Temple and Schur bounds for V₅ as a fan of 3 triangles

Sites 1, 4 are V⁴⁺ (s = 1/2); sites 2, 3, 5 are V³⁺ (s = 1). H = Σ J Sᵢ·Sⱼ over 7 bonds (model values, cm⁻¹):
J = 20 on 1–2, 1–5, 2–3, 2–5, 3–5, 4–5
J = 15 on 3–4
Bound E(S), the lowest energy of total spin S, and find the ground state's spin.

Bounds are rounded outwards (lower ones down, upper ones up), and the squared elements w and the terms of Schur's sum are rounded up. Errors and differences come from the printed numbers.

With S(…) summing spins, H is H₀ = 20 S(1,3)·S₂ + 20 S(1,2,3,4)·S₅ plus V = 15 S₃·S₄. If S(1,3), S(1,2,3) and S(1,2,3,4) have spins a, b and c, H₀ has Kambe's levels ε = −10 a(a+1) + 10 b(b+1) − 10 c(c+1) + 10 S(S+1) − 40. Also 15 S₃·S₄ ≥ −15×(1/2)×(1 + 1) = −15.

By Weyl, a sector's nth level is at least its nth ε − 15; ρ is this bound for n = 2. Its first Kambe state has ⟨H⟩ = η ≥ E, where each bond of V adds J × projection factors × the dot product of the groups it joins. V's squared elements w to other states follow from 6j symbols, and only nonzero ones are listed. Temple gives E ≥ η − Σw/(ρ − η) if η < ρ. The Schur complement gives E ≥ L if L < ρ and Σ w/(ε − 15 − L) ≤ η − L.

S = 0, 4 multiplets: (a, b, c) = (3/2, 1/2, 1) at ε = −90, (1/2, 1/2, 1) at −60, (3/2, 3/2, 1) at −60, (1/2, 3/2, 1) at −30.
  η = −90 + 15×(10/9)×(1/4) = −515/6, between −85.834 and −85.833, and ρ = −75.
  To (1/2, 1/2, 1) at −60: w = 15²×2/81 < 5.556
  To (3/2, 3/2, 1) at −60: w = 15²×20/81 < 55.56
  To (1/2, 3/2, 1) at −30: w = 15²×1/81 < 2.778
  Temple: E ≥ −85.834 − 63.894/10.833 ≥ −91.74.
  Schur: L = −89.98 works, as 5.556/14.98 + 55.56/14.98 + 2.778/44.98 ≤ 0.371 + 3.709 + 0.062 = 4.142 ≤ 4.146.

S = 1, 9 multiplets: (a, b, c) = (3/2, 3/2, 2) at ε = −80, (3/2, 1/2, 1) at −70, (3/2, 1/2, 0) at −50, (1/2, 3/2, 2) at −50, …
  η = −80 + 15×(22/45)×(3/4) = −74.5, and ρ = −85.
  To (1/2, 3/2, 2) at −50: w = 15²×1/45 = 5
  To (3/2, 5/2, 2) at −30: w = 15²×4/25 = 36
  Temple fails, as η ≥ ρ.
  Schur: L = −85.01 works, as 5/20.01 + 36/40.01 ≤ 0.25 + 0.9 = 1.15 ≤ 10.51. Only L < ρ stops L from rising, although V doesn't couple the first state to the second.

Diagonalization certifies −89.3481 ≤ E(0) ≤ −89.3480. Errors from that upper end, relative to η − E ≈ −85.833 + 89.348 = 3.515, with Schur and Ritz keeping the lowest Kambe states exactly:
  Weyl: ≥ −105 (445%)
  Temple: ≥ −91.74 (68%)
  1 state: ≥ −89.98 (18%), ≤ −85.833 (100%)
  3 states: ≥ −89.3560 (0.23%), ≤ −89.299 (1.4%)

For other spins Weyl gives E(2) ≥ −65 from (3/2, 5/2, 3), E(3) ≥ −5 from (3/2, 5/2, 3), E(4) ≥ 75 from (3/2, 5/2, 3). So S = 0 is lowest, by between −85.01 + 89.348 = 4.338 and −74.5 + 89.3481 = 14.8481 cm⁻¹.